The saturation field of the spin-1 Ising–Heisenberg bond-alternating chain with single-ion anisotropy

Each cell n ∈ ℤ has spins aₙ and bₙ of length 1 (ħ = 1), and

H = H₀ − h Sᶻ_total, with H₀ = Σₙ [−aᶻₙbᶻₙ + 2 bₙ·aₙ₊₁ + (aᶻₙ)² + (bᶻₙ)²].

Bracket h_sat, the least h at which the polarized state is a ground state.

Bounds and percentage ranges are rounded outwards (lower ends down, upper ends up). Excesses come from the printed numbers.

The polarized state has ⟨H₀⟩ = −1 + 2 × 1 + 2 × 1 = 3 per cell. A magnon (one spin lowered by a step) of momentum k costs an eigenvalue of h + T, where the Hermitian matrix T has

T_aa = −2, T_bb = −2, T_ab = 2 e^(−ik).

At every k, det(h + T) = h(h − 4). The largest root in h is the same at every k (a flat band). Below it a magnon lowers the energy, so h_sat ≥ h₁ = 4.

For each spin let ν = s − Sᶻ and β = S⁺/√(2s). Then, summing the quadratic form over sites, H = const + β†(h + T)β + V, with

V = Σₙ [−ν(aₙ)ν(bₙ) + 2 ν(bₙ)ν(aₙ₊₁) + h ν(aₙ)(ν(aₙ) − 1)/2 + h ν(bₙ)(ν(bₙ) − 1)/2].

At h = 4, with |A|² = A†A, β†(h + T)β = Σₙ [|b⁺ₙ + a⁺ₙ₊₁|²]. Magnons attract through ν(aₙ)ν(bₙ), so h₁ might not suffice.

N magnons that change H₀ by E prove h_sat ≥ −E/N. A site named twice is lowered twice. On Bloch sums of the magnon pairs a₁b₁, a₁a₂, b₁b₂ and b₁a₃ with momentum 0, H₀ changes by [[−5, 2, 2, 0], [2, −4, 0, 2], [2, 0, −4, 2], [0, 2, 2, −4]], with lowest level at most −8.2929, so h_sat ≥ 4.1464, above h₁. Each row below limits the span from the first magnon to the last, in sites ordered a₁, b₁, a₂, …, which cramps the larger N.

N | greatest span | states | momentum | mean span | h_sat ≥ | above h₁?
2 | 48 | 98 | 0 | 1.9 | 4.14647 | yes
3 | 24 | 648 | 0 | 3.9 | 4.18215 | yes
4 | 12 | 860 | 0 | 5.9 | 4.20120 | yes
5 | 8 | 756 | 0 | 7.5 | 4.02510 | yes
6 | 6 | 432 | 0 | 5.4 | 3.18640 | no

The four magnons favour a₁b₁a₃b₃ (9.7%), a₁b₁b₂b₃ (7.4%) and a₁a₂a₃b₃ (7.4%), with the rest spread over other configurations. A matrix-product state of bond dimension 8 has ⟨H₀⟩ ≤ −1.257820 and ⟨Sᶻ⟩ ≥ 0.999999 per cell, which gives h_sat ≥ (3 + 1.257820)/(2 − 0.999999) ≥ 4.25781.

From above, H is the sum of the translates of

K = −aᶻ₁bᶻ₁ + 2 b₁·a₂ + (1/2) [(aᶻ₁)² + (aᶻ₂)²] + (bᶻ₁)² − h[(1/2) (aᶻ₁ + aᶻ₂) + bᶻ₁],

whose polarized state lies below all its states with 1, 2, 3 and 4 magnons beyond h ≈ 6.702, 4.917, 3.300 and 2.237 respectively (no larger number needs more than the highest of these), so h_sat ≤ 6.702. Longer runs of sites, and added terms that cancel between translates, give these upper bounds:

best cluster tried of each length | equal shares | best terms added | excess over 4.25781 | time
a₁b₁a₂ | 6.702 | 4.2656 | 0.18% | 0.06 s
b₁…a₃ | 4.343 | 4.2656 | 0.18% | 0.09 s
a₁…a₃ | 5.646 | 4.25831 | 0.012% | 0.2 s
b₁…a₄ | 4.38601 | 4.25831 | 0.012% | 1 s

So 4.25781 ≤ h_sat ≤ 4.25831, which exceeds h₁ by 6.4 to 6.5%. The lower bound comes from the matrix-product state, and the upper from the row a₁…a₃, by separate certificates that are not printed.

With coupling g on (aᶻₙ)² + (bᶻₙ)², and 2, 3 and 4 magnons kept within spans of only 32, 16 and 10 sites, which can understate or hide their binding:

g | h₁ | reached at | from 2 to 4 magnons | best upper bound on b₁…a₄
0.25 | 3.25 | every k | 3.4512 (N = 4) | 3.5084
0.5 | 3.5 | every k | 3.7012 (N = 4) | 3.7584
1.5 | 4.5 | every k | 4.7012 (N = 4) | 4.7584
2 | 5 | every k | 5.2012 (N = 4) | 5.2584
3 | 6 | every k | 6.2012 (N = 4) | 6.2584